Cutting a C₁₁H₁₁ radical with one square into fragments: lower bounds in the Hubbard model

The molecule is C₁₁H₁₁, with the SMILES [CH2]C(C=CC=C)=CC1=CC=C1. Its 11 carbons, numbered in that order, have one π orbital each, and the 11 bonds are 1–2–3–4–5–6, 7–8–9–10–11, 2–7 and 8–11. The Hamiltonian is H = −t Σ hᵢⱼ + U Σ nᵢ↑nᵢ↓, where hᵢⱼ = Σσ (c†ᵢσ cⱼσ + h.c.) hops along a bond. Here t = 1 and U = 12, so energies are in units of t.

We bound E₀, the lowest energy of this finite lattice model with 11 π electrons, using interacting pieces of at most five atoms.

Bounds are rounded outwards (lower ones down, upper ones up). Gaps and percentages come from the printed numbers.

From above, the best determinant found gives −1.813 and a Lanczos vector of spin 1/2 over 213,444 determinants gives E₀ ≤ −2.449, with a hopping energy of −4.73. For a lower bound, put xᵢ = nᵢ − 1 and qᵢ = xᵢ²/2. Since Σxᵢ = 0, the on-site terms equal 12Σqᵢ. If H is cut into pieces, E₀ is at least the sum of their lowest eigenvalues, each taken over all electron numbers N and spins S (Anderson's bound).

Start with the stars (an atom and its neighbours). A piece that lies inside a larger one is dropped. Each term is shared equally among those of the nine pieces that contain it. Like pieces share a row.

piece | how many | N, S | energy ≥
−h₁₂ − (1/2)(h₂₃ + h₂₇) + 12q₁ + 4(q₂ + q₃ + q₇) | 1 | 4, 1 | −0.6486
−(1/2)(h₂₃ + h₃₄) + 4(q₂ + q₃ + q₄) | 2 | 3, 1/2 | −0.3539
−(1/2)(h₂₇ + h₇₈) + 4(q₂ + q₇) + 3q₈ | 3 | 3, 1/2 | −0.3773
−(1/2)(h₃₄ + h₄₅) + 4(q₃ + q₄) + 6q₅ | 1 | 3, 1/2 | −0.3225
−(1/2)h₄₅ − h₅₆ + 4q₄ + 6q₅ + 12q₆ | 1 | 3, 1/2 | −0.4911
−(1/2)(h₇₈ + h₈₉ + h₈,₁₁) + 4(q₇ + q₉ + q₁₁) + 3q₈ | 1 | 4, 1 | −0.5257

So E₀ ≥ −0.6486 − 2×0.3539 − 3×0.3773 − 0.3225 − 0.4911 − 0.5257 = −3.8276. The pieces' ground states disagree: ⟨h₂₃⟩ is 0.46 in {1, 2, 3, 7} but 0.67 in {2, 3, 4} (the symmetry-averaged trial state has 0.32), and ⟨q₈⟩ is 0.027 in {2, 7, 8} but 0.060 in {7, 8, 9, 11} (the trial state has 0.023). Moving a little of a term to the piece where it contributes the higher energy raises the sum.

The next table tunes the shares, then adds a free-electron piece that spans the whole graph (its minimum is −Σ|one-electron levels|), and then lets overlapping pieces trade terms Sᵢ·Sⱼ, xᵢxⱼ and longer hops that cancel in the sum. A linking piece is a bond that those rings miss, with its neighbours if that makes at most six.

pieces | how many | atoms in each | equal | tuned | free piece | trades | gap/hopping energy | seconds
bonds | 11 | 2 | −6.827 | −6.662 | −6.580 | −6.580 | 87% | 1.3
stars | 9 | 3–4 | −3.828 | −2.889 | −2.889 | −2.814 | 7.7% | 4.5
connected triples | 13 | 3 | −4.109 | −3.269 | −3.269 | −3.226 | 16% | 5.8
squares with linking pieces | 6 | 4–5 | −3.347 | −2.612 | −2.612 | −2.545 | 2.0% | 11
connected sets of four | 13 | 4 | −3.829 | −2.710 | −2.710 | −2.591 | 3.0% | 15
bonds with all their neighbours | 6 | 4–5 | −3.266 | −2.548 | −2.548 | −2.518 | 1.5% | 9.4

For the bonds with all their neighbours, the three steps remove 88%, 0% and 4% of the equal shares' gap.

Here is a whole certificate on the bonds with all their neighbours, with the shares from the column “tuned” rounded. A piece's slack is its mean in the trial state less its bound.

piece | copies | N, S | energy ≥ | slack
−0.44h₁₂ − 0.56h₂₃ − 0.27h₂₇ − 0.34h₃₄ + 5.11q₁ + 5.52q₂ + 8.42q₃ − 0.12q₄ + 0.39q₇ | 1 | 4, 1 or 6, 1 | −0.371 | 0.022
−0.56h₁₂ − 0.31h₂₃ − 0.73h₂₇ − 0.39h₇₈ + 6.89q₁ + 6.5q₂ + 0.28q₃ + 11.55q₇ − 0.11q₈ | 1 | 4, 1 or 6, 1 | −0.442 | 0.045
−0.13h₂₃ − 0.26h₃₄ − 0.09h₄₅ − 0.02q₂ + 3.46q₃ + 2.51q₄ + 0.12q₅ | 1 | 4, 0 | −0.117 | 0.011
−0.01h₇₈ + 0.14q₇ + 0.04q₈ | 1 | 2, 0 | −0.005 | 0.004
−0.4h₃₄ − 0.91h₄₅ − h₅₆ − 0.16q₃ + 9.61q₄ + 11.88q₅ + 12q₆ | 1 | 3, 1/2 or 5, 1/2 | −0.584 | 0.013
−0.6h₇₈ − (h₈₉ + h₈,₁₁ + h₉,₁₀ + h₁₀,₁₁) − 0.08q₇ + 12.07q₈ + 12(q₉ + q₁₀ + q₁₁) | 1 | 4, 0 or 6, 0 | −1.039 | 0.013

So E₀ ≥ −0.371 − 0.442 − 0.117 − 0.005 − 0.584 − 1.039 = −2.558. The slacks add up to 0.108, which is this certificate's gap up to rounding, and 42% of that lies in the piece on {1, 2, 3, 7, 8}. The best entry in the table of all the cuts gives −2.518 ≤ E₀ ≤ −2.449.